Enclosing the natural occupation numbers of dimethyl sulfone

Dimethyl sulfone, C₂H₆O₂S, has the SMILES CS(C)(=O)=O, whose order numbers its heavy atoms. The conformer taken has these (x, y, z) in Å and their images under x → −x and y → −y: C1 (0, −1.39, 0.32), S2 (0, 0, −0.77), O4 (−1.26, 0, −1.49), H on C1 (0.90, −1.39, 0.94), H on C1 (0, −2.28, −0.32). Ĥ is the Coulomb Hamiltonian of 32 electrons (18 more are frozen) in 18 orbitals: 6a₁² 3b₁² 7a₁² 3b₂² 8a₁² 4b₂² 9a₁² 4b₁² 1a₂² 10a₁² 5b₁² 5b₂² 11a₁² 2a₂² 6b₁² 6b₂² of Hartree–Fock (RHF) in cc-pVDZ, and the lowest 2 of the 10 virtual combinations closest to the STO-3G space. Its rounded integrals define a finite-basis problem, not the continuum one. Energies are in mEh, with totals counted from E(RHF) = −626.402 Eh. The Fock levels are 6a₁ −1451 (38% on S2), 3b₁ −1333, 7a₁ −1076, 3b₂ −1011 (34% on H), 8a₁ −816, 4b₂ −690 (32% on S2), 9a₁ −673 (23% on S2), 4b₁ −663 (22% on H), 1a₂ −612 (42% on H), 10a₁ −610 (33% on H), 5b₁ −589, 5b₂ −576 (42% on H), 11a₁ −485, 2a₂ −483, 6b₁ −454, 6b₂ −434, 12a₁ 392 (37% on S2) and 7b₂ 406 (47% on S2). Percentages are uncertified weights of orbitals on atoms (all H together) and, below, of vectors in excitations i → a of the RHF determinant (only the largest are listed).

ψ is the lowest of 2269 ¹A₁ states (in C₂v), and n₁ ≥ … ≥ n₁₈ are the eigenvalues of its spin-summed one-electron density matrix. Given sharp floors L under its energy and β under the next level, bound them from the energies E and occupations of trial states φ: the normalized Møller–Plesset wavefunctions through a given order. Bounds are rounded outwards. Widths are taken from the printed bounds; other table entries, intermediate steps and diagnostics use unrounded values.

As an exception, sums of occupations come from their rounded bounds. The margin (±) from Weyl's inequality is rounded up.

The second ¹A₁ level (68% 6b₂ → 7b₂), rounded down, is β = 525. A verified Cholesky factorization of Ĥ − β plus a rank-one term proves that only ψ lies below it (this step needs the whole matrix, and is not timed below). A converged Temple bound gives L ≈ −27.859. By Eckart, the angle between φ and ψ has sin²θ ≤ (E − L)/(β − L). Half of any orbital's occupation is a probability, sin²α, and no measurement separates two states by more than their angle, so α moves by at most θ. By min–max this holds for each n_k.

Order 2 lies 0.35319 above L, so θ ≤ arcsin √(0.35319/552.859) ≈ 0.02528. Its n₁₇ = 0.0164 has α = 0.0908, so ψ's lies between 2 sin²(0.0908 − θ) and 2 sin²(0.0908 + θ), in [0.008, 0.027]. Its n₁₆ = 1.9854 has α = 1.4851, so ψ's lies between 2 sin²(1.4851 − θ) and 2 sin²(1.4851 + θ), in [1.975, 1.993]. Weyl's inequality with the trace distance gives only n₁₇ = 0.0164 ± 0.0506, which does not even prove it positive. The last column divides by the uncertified true n₁₇ = 0.0207.
φ | dimension | ms to find φ | E − L | θ ≤ | true θ (uncertified) | n₁₆ of φ | of ψ | n₁₇ of φ | of ψ | width/n₁₇
RHF | 1 | <0.1 | 27.9 | 0.227 | 0.14 | 2 | [1.899, 2] | 0 | [0, 0.101] | 4.9
order 1 | 163 | 4 | 2.77 | 0.0709 | 0.046 | 1.9917 | [1.963, 2] | 0.0101 | [0, 0.040] | 1.9
order 2 | 2269 | 8 | 0.353 | 0.0253 | 0.017 | 1.9854 | [1.975, 1.993] | 0.0164 | [0.008, 0.027] | 0.92
order 3 | 2269 | 12 | 0.0502 | 0.00954 | 0.0063 | 1.9827 | [1.9789, 1.9861] | 0.0192 | [0.0156, 0.0231] | 0.36
order 4 | 2269 | 16 | 0.00746 | 0.00368 | 0.0024 | 1.9816 | [1.9802, 1.9831] | 0.0202 | [0.0187, 0.0217] | 0.14
order 6 | 2269 | 23 | 0.000189 | 0.000585 | 0.00034 | 1.9811 | [1.98091, 1.98137] | 0.0207 | [0.02041, 0.02089] | 0.023

With order 6's θ ≤ 0.000585, the largest occupations are:
occupation | φ's natural orbital | in φ | α | in ψ
n₁ | 79% 6b₁ | 2.00000 | 1.56937 | [1.999991, 1.999999]
n₂ | 73% 3b₁ | 1.99998 | 1.56782 | [1.999974, 1.999989]
n₃ | 72% 6a₁ | 1.99998 | 1.56771 | [1.999972, 1.999988]
n₄ | 62% 4b₁ | 1.99991 | 1.56391 | [1.999888, 1.999921]
n₅ | 97% 1a₂ | 1.99990 | 1.56374 | [1.999883, 1.999917]
n₆ | 91% 10a₁ | 1.99988 | 1.56316 | [1.999864, 1.999901]
n₇ | 68% 5b₂ | 1.99985 | 1.56212 | [1.999828, 1.999869]
n₈ | 30% 9a₁ | 1.99976 | 1.55992 | [1.999737, 1.999789]
n₉ | 51% 9a₁ | 1.99975 | 1.55965 | [1.999724, 1.999777]
n₁₀ | 58% 3b₂ | 1.99973 | 1.55911 | [1.999698, 1.999754]
n₁₁ | 47% 5b₁ | 1.99936 | 1.55296 | [1.999321, 1.999405]

The weak occupations, from n₁₇ on and including those not shown, add up to [0.03673, 0.03764], while 32 less the others gives [0.0363, 0.0381]. Between 0.02 and 1.98, a common rule for choosing active orbitals, lies n₁₇, and provably no others. Lowering L by 0.1 would widen n₁₇ to [0.015, 0.027], by 1 to [0.007, 0.042] and by 10 to [0, 0.109].